Seven strictly correlated electrons in a dome-shaped cloud with a super-Gaussian core

In continuous three-dimensional space, seven electrons have a density ρ that is the sum of a part ∝ exp(−r³), holding 4, and a part ∝ (1 − r²/36) for r < 6, holding 3. Pairs at distance d repel with w = 1/√(d² + 1). V is the least mean repulsion of any plan, a joint distribution of the 7 positions with density ρ.

Bounds on V are rounded outwards (lower ones down, upper ones up), and percentages come from the printed numbers unless stated otherwise.

A first bound uses only ∫r²ρ ≈ 4·0.903 + 3·(108/7) ≈ 49.9. As Σ_{i<j} d² = 7Σ|r_i|² − |Σr_i|², the mean d² of the 21 pairs is at most (1/3)·49.9 ≈ 16.6, and since w is falling and convex in d², V is at least 21 times w at that d²: V ≥ 5.00.

Upper bounds. The mean number N(r) within r is 1, 2, … at r = 0.658, 0.880, 1.10, 1.52, 3.27, 4.40. Cut ρ into 1400 thin shells of equal weight, deal them into 200 equally likely configurations, optimize each one's angles and rotate it at random. Placing electrons at N(r) = t, 1 + t, 2 + t, … for 0 < t < 1 gives V ≤ 7.1508, the zigzag t, 2 − t, 2 + t, 4 − t, 4 + t, … gives 7.1240, and annealing the deal gives 7.1191 (4 s).

Lower bounds. Suppose w ≥ g = u(r) + u(r′) + Σ_{l≤L} K_l(r, r′) P_l(cos θ) at all radii and mutual angles θ, where each kernel K_l is positive semidefinite. Summed over all pairs and self-pairs, its term is a sum of squared multipole moments, which average at least those of ρ (zero for l > 0). So V ≥ 6∫ρu + ½∬ρρK₀ − ½Σ∫ρK_l(r, r). A semidefinite program finds g in 18 radial splines, and interval arithmetic checks it everywhere, lowering it slightly where needed. Gaps to the best plan are relative to its repulsion:
L | unknowns | V ≥ | gap | time | g at r = r′ = 1.3
0 | 171 | 6.1115 | 14% | 5 s | 0.358
1 | 342 | 7.0748 | 0.62% | 7 s | 0.471 + 0.136 cos θ
2 | 513 | 7.1127 | 0.090% | 8 s | 0.490 + 0.163 cos θ + 0.031 P₂
3 | 684 | no gain | 0.090% | 10 s | 0.490 + 0.162 cos θ + 0.031 P₂
4 | 855 | 7.1128 | 0.088% | 11 s | 0.490 + 0.163 cos θ + 0.031 P₂
Terms of g under 0.0005 in size are left out.

So 7.1128 ≤ V ≤ 7.1191. What follows is uncertified. In the best plan, multipole fluctuations account for 4% of the unrounded gap (l = 0), 9% (l = 1), 10% (l = 2) and 6% (l = 4). The rest is any other l, w − g on the plan's pairs, and discretization.

The bound's derivative approximates the Kantorovich potential v = δV/δρ; a trap −v would balance the repulsion. The last three columns are averages over the best plan, for an electron at r and for the count within r:
r | N(r) | ρ | v − v(5.4) | outward force | distance to nearest neighbour | count's variance
0.37 | 0.20 | 0.92 | 2.18 | 0.46 | 1.1 | 0.16
0.54 | 0.59 | 0.82 | 2.09 | 0.59 | 1.2 | 0.24
0.72 | 1.26 | 0.67 | 1.97 | 0.67 | 1.2 | 0.28
0.86 | 1.90 | 0.51 | 1.88 | 0.71 | 1.2 | 0.09
0.99 | 2.52 | 0.37 | 1.78 | 0.74 | 1.3 | 0.54
1.2 | 3.35 | 0.18 | 1.63 | 0.73 | 1.4 | 0.73
1.4 | 3.83 | 0.069 | 1.48 | 0.71 | 1.4 | 0.17
2.5 | 4.49 | 0.0069 | 0.830 | 0.48 | 2.3 | 0.25
3.4 | 5.10 | 0.0056 | 0.473 | 0.33 | 3.1 | 0.20
4.1 | 5.72 | 0.0044 | 0.270 | 0.26 | 3.7 | 0.39
4.8 | 6.37 | 0.0030 | 0.111 | 0.20 | 4.3 | 0.39
5.4 | 6.81 | 0.0016 | 0 | 0.17 | 4.8 | 0.15

How closely the rounded series for g follow w at r = r′ = 1.3:
θ | w | L = 1 | L = 2 | L = 4
15° | 0.947 | 0.602 | 0.675 | 0.675
30° | 0.830 | 0.589 | 0.651 | 0.651
45° | 0.709 | 0.567 | 0.613 | 0.613
60° | 0.610 | 0.539 | 0.568 | 0.568
75° | 0.534 | 0.506 | 0.520 | 0.520
90° | 0.478 | 0.471 | 0.475 | 0.475
105° | 0.436 | 0.436 | 0.435 | 0.435
120° | 0.406 | 0.403 | 0.405 | 0.405
150° | 0.370 | 0.353 | 0.368 | 0.368
180° | 0.359 | 0.335 | 0.358 | 0.358

Each program's dual is a relaxed pair distribution. In any plan 7 + 2⟨Σ_{i<j} P_l(cos θ)⟩ is a mean square, but these distributions need to keep it nonnegative only for l ≤ L:
l | L = 1 | L = 2 | L = 4 | plan
1 | 0.3 | 0.02 | 0.03 | 0.1
2 | −9 | 3 | 3 | 4
3 | 14 | 5 | 5 | 6
4 | 14 | 16 | 15 | 12
5 | 1.8 | −1.1 | −1.6 | 2.1
6 | 5 | 14 | 14 | 14

Some of the plan's configurations, as radii and angles from the outermost, with their repulsion before rounding:
5.6 at 0°, 4.5 at 169°, 1.6 at 84°, 1.5 at 82°, 1.3 at 74°, 0.72 at 177°, 0.30 at 14°: repulsion 7.03
5.7 at 0°, 3.5 at 138°, 2.4 at 119°, 1.1 at 79°, 1.1 at 78°, 0.84 at 40°, 0.43 at 174°: repulsion 7.12
4.8 at 0°, 4.0 at 140°, 2.4 at 114°, 1.2 at 83°, 1.1 at 77°, 0.70 at 40°, 0.51 at 176°: repulsion 7.15
4.6 at 0°, 3.8 at 132°, 2.8 at 118°, 1.0 at 77°, 1.0 at 76°, 0.74 at 49°, 0.58 at 176°: repulsion 7.15
4.6 at 0°, 4.1 at 141°, 2.4 at 111°, 1.2 at 80°, 1.1 at 79°, 0.63 at 41°, 0.56 at 177°: repulsion 7.14